The saturation field of the spin-1 Ising–Heisenberg bond-alternating chain with single-ion anisotropy

Each cell n ∈ ℤ has spins aₙ and bₙ of length 1 (ħ = 1), and

H = H₀ − h Sᶻ_total, with H₀ = Σₙ [aᶻₙbᶻₙ + 0.5 [bₙ·aₙ₊₁ + (aᶻₙ)² + (bᶻₙ)²]].

Bracket h_sat, the least h at which the polarized state is a ground state.

Bounds are rounded outwards (lower ones down, upper ones up), sometimes with a tiny safety margin.

The polarized state has ⟨H₀⟩ = 1 + 3 × 0.5 × 1 = 2.5 per cell. A magnon (one spin lowered by a step) of momentum k costs an eigenvalue of h + T, where the Hermitian matrix T has

T_aa = −2, T_bb = −2, T_ab = 0.5 e^(−ik).

At every k, det(h + T) = (h − 2.5)(h − 1.5). The largest root in h is the same at every k (a flat band). Below it a magnon lowers the energy, so h_sat ≥ h₁ = 2.5.

For each spin let ν = s − Sᶻ and β = S⁺/√(2s). Then, summing the quadratic form over sites, H = const + β†(h + T)β + V, with

V = Σₙ [ν(aₙ)ν(bₙ) + 0.5 ν(bₙ)ν(aₙ₊₁) + (h − 1) ν(aₙ)(ν(aₙ) − 1)/2 + (h − 1) ν(bₙ)(ν(bₙ) − 1)/2].

At h = 2.5, with |A|² = A†A, β†(h + T)β = Σₙ [(1/4) |b⁺ₙ + a⁺ₙ₊₁|²]. Every part is nonnegative at h₁, so h_sat = h₁ exactly.

For comparison, H is the sum of the translates of

K = aᶻ₁bᶻ₁ + (1/2) [b₁·a₂ + (bᶻ₁)²] + (1/4) [(aᶻ₁)² + (aᶻ₂)²] − h[(1/2) (aᶻ₁ + aᶻ₂) + bᶻ₁],

whose polarized state lies below all its states with 1, 2, 3 and 4 magnons beyond h ≈ 2.50000, 2.229, 1.924 and 1.577 respectively (no larger number needs more than the highest of these), so h_sat ≤ 2.50001.

With coupling g on (aᶻₙ)² + (bᶻₙ)², and 2, 3 and 4 magnons kept within spans of only 32, 16 and 10 sites, which can understate or hide their binding:

g | h₁ | reached at | from 2 to 4 magnons | best upper bound on a₁…a₃
−0.5 | 1.5 | every k | 1.6403 (N = 2) | 1.6404
0.25 | 2.25 | every k | not needed | 2.2501
0.75 | 2.75 | every k | not needed | 2.7501
1 | 3 | every k | not needed | 3.0001
1.5 | 3.5 | every k | not needed | 3.5001
2 | 4 | every k | not needed | 4.0001